Testing second-order perturbation theory for a quadratic-plus-quartic potential in four dimensions

(a) A particle in four dimensions has H = −∇² + V with V = r⁴/10 + r² (ħ²/2m = 1). E₀ is its lowest energy. Let C be the energy through second order in P = r⁴/10. First order is too high and the second-order term is negative, which suggests E₀ ≥ C. Prove or refute this.
(b) E₀ is its lowest energy with angular momentum ℓ = 1. The rest is as in (a).

Bounds are rounded outwards (lower ones down, upper ones up). Gaps and percentages come from the rounded numbers as printed.

(a) The ground state has no node, so work among radial states. Here ∇²ψ = ψ″ + 3ψ′/r, with weight r³.

Without P the state is φ = e^(−r²/2), at energy 4. Averaging over the normalized φ², ⟨rⁿ⁺²⟩/⟨rⁿ⟩ = (n + 4)/2, so ⟨r²⟩ = 2, ⟨r⁴⟩ = 6, ⟨r⁶⟩ = 24 and ⟨r⁸⟩ = 120. Then the first order is ⟨r⁴/10⟩ = 3/5. The correction gφ solves −∇²g + 2rg′ = 3/5 − r⁴/10, and matching powers gives g = −r⁴/80 − 3r²/40. The second order is
  ⟨g(P − 3/5)⟩ = ⟨−r⁸/800 − 3r⁶/400 + 3r⁴/400 + 9r²/200⟩ = −3/20 − 9/50 + 9/200 + 9/100 = −39/200
so C = 4 + 3/5 − 39/200 = 881/200 = 4.405.

For real W(r), integrating ‖ψ′ + Wψ‖² by parts gives H = A†A + U, with A = d/dr + W and U = V + div W − W², where div W = W′ + 3W/r (it is enough to treat ψ that vanish near r = 0). As A†A ≥ 0, E₀ ≥ inf U, and a number lies under U if the difference can be written with no negative term. With W = kr² + br + a, U = (1/10 − k²)r⁴ − 2bkr³ + (−2ak − b² + 1)r² + (5k − 2ab)r + 4b − a² + 3a/r, and inf U is largest near a = 0.0658, b = 0.958 and k = 0.138. For W = r²/8 + r + 1/30,
  div W = 5r/8 + 4 + 1/(10r) and W² = r⁴/64 + r³/4 + 121r²/120 + r/15 + 1/900
  U = 27r⁴/320 − r³/4 − r²/120 + 67r/120 + 3599/900 + 1/(10r)
  r(U − 111/25) = 27r⁵/320 − r⁴/4 − r³/120 + 67r²/120 − 397r/900 + 1/10 = (r − 1/2)²[(r − 7/4)²(27r/320 + 83/640) + 7r/15360 + 29/10240] + 3r²/640 + 1763r/230400 ≥ 0
so E₀ ≥ 111/25 = 4.44. That exceeds C, so the claim is true here.

Upper bound. The mean energy of any trial state is at least E₀. The state ψ = e^(−ar²/2) has ⟨rⁿ⁺²⟩/⟨rⁿ⟩ = (n + 4)/(2a), and kinetic energy 2a. So ⟨H⟩ = 2a + 3/(5a²) + 2/a, which has a minimum near a = 1.22, and a = 5/4 gives E₀ ≤ 5/2 + 48/125 + 8/5 = 1121/250 = 4.484.

A more flexible state does better. Take ψ = (1 + r²/5)φ with φ = e^(−3r²/4), so that ψ′/φ = −3r³/10 − 11r/10. Averaging over the normalized φ², ⟨rⁿ⁺²⟩/⟨rⁿ⟩ = (n + 4)/3, so ⟨r²⟩ = 4/3, ⟨r⁴⟩ = 8/3, ⟨r⁶⟩ = 64/9 and ⟨r⁸⟩ = 640/27. Then
  norm = ⟨r⁴/25 + 2r²/5 + 1⟩ = 8/75 + 8/15 + 1 = 41/25
  kinetic = ⟨9r⁶/100 + 33r⁴/50 + 121r²/100⟩ = 16/25 + 44/25 + 121/75 = 301/75
  potential = ⟨r⁸/250 + 2r⁶/25 + r⁴/2 + r²⟩ = 64/675 + 128/225 + 4/3 + 4/3 = 2248/675
and E₀ ≤ (301/75 + 2248/675)/(41/25) = 4957/1107 < 4.47787.

So 4.44000 ≤ E₀ ≤ 4.47787, a gap of 0.85% of the zero-point energy. Numerically (uncertified) E₀ ≈ 4.477600. On the same scale the lower bound misses it by 0.84%, and the upper bounds 4.48400 and 4.47787 by 0.14% and 0.0060%. C = 4.405 lies below the numerical E₀ by 1.6% of that scale.

(b) Writing ψ = rYf(r), with Y a spherical harmonic, makes f a radial function in 6 dimensions, with ∇²f = f″ + 5f′/r and weight r⁵.

Without P the state is φ = e^(−r²/2), at energy 6. Averaging over the normalized φ², ⟨rⁿ⁺²⟩/⟨rⁿ⟩ = (n + 6)/2, so ⟨r²⟩ = 3, ⟨r⁴⟩ = 12, ⟨r⁶⟩ = 60 and ⟨r⁸⟩ = 360. Then the first order is ⟨r⁴/10⟩ = 6/5. The correction gφ solves −∇²g + 2rg′ = 6/5 − r⁴/10, and matching powers gives g = −r⁴/80 − r²/10. The second order is
  ⟨g(P − 6/5)⟩ = ⟨−r⁸/800 − r⁶/100 + 3r⁴/200 + 3r²/25⟩ = −9/20 − 3/5 + 9/50 + 9/25 = −51/100
so C = 6 + 6/5 − 51/100 = 669/100 = 6.69.

For real W(r), integrating ‖f′ + Wf‖² by parts gives H = A†A + U, with A = d/dr + W and U = V + div W − W², where div W = W′ + 5W/r (it is enough to treat f that vanish near r = 0). With W = ar, U = r⁴/10 + (1 − a²)r² + 6a, and inf U is largest near a = 1.22. For W = 5r/4,
  div W = 15/2 and W² = 25r²/16
  U = r⁴/10 − 9r²/16 + 15/2
  U − 3435/512 = r⁴/10 − 9r²/16 + 405/512 = (1/10)(r² − 45/16)² ≥ 0
so E₀ ≥ 3435/512 > 6.7089. That exceeds C, so the claim is true here.

Upper bound. The state f = e^(−ar²/2) has ⟨rⁿ⁺²⟩/⟨rⁿ⟩ = (n + 6)/(2a), and kinetic energy 3a. So ⟨H⟩ = 3a + 6/(5a²) + 3/a, which has a minimum near a = 1.28, and a = 5/4 gives E₀ ≤ 15/4 + 96/125 + 12/5 = 3459/500 = 6.918.

A more flexible state does better. Take f = (1 + r²/6)φ with φ = e^(−3r²/4), so that f′/φ = −r³/4 − 7r/6. Averaging over the normalized φ², ⟨rⁿ⁺²⟩/⟨rⁿ⟩ = (n + 6)/3, so ⟨r²⟩ = 2, ⟨r⁴⟩ = 16/3, ⟨r⁶⟩ = 160/9 and ⟨r⁸⟩ = 640/9. Then
  norm = ⟨r⁴/36 + r²/3 + 1⟩ = 4/27 + 2/3 + 1 = 49/27
  kinetic = ⟨r⁶/16 + 7r⁴/12 + 49r²/36⟩ = 10/9 + 28/9 + 49/18 = 125/18
  potential = ⟨r⁸/360 + 11r⁶/180 + 13r⁴/30 + r²⟩ = 16/81 + 88/81 + 104/45 + 2 = 2266/405
and E₀ ≤ (125/18 + 2266/405)/(49/27) = 1451/210 < 6.9096.

So 6.7089 ≤ E₀ ≤ 6.9096, a gap of 2.9% of the height above the bottom of the well. Numerically (uncertified) E₀ ≈ 6.90833. On the same scale the lower bound misses it by 2.9%, and the upper bounds 6.9180 and 6.9096 by 0.14% and 0.018%. C = 6.69 lies below the numerical E₀ by 3.2% of that scale.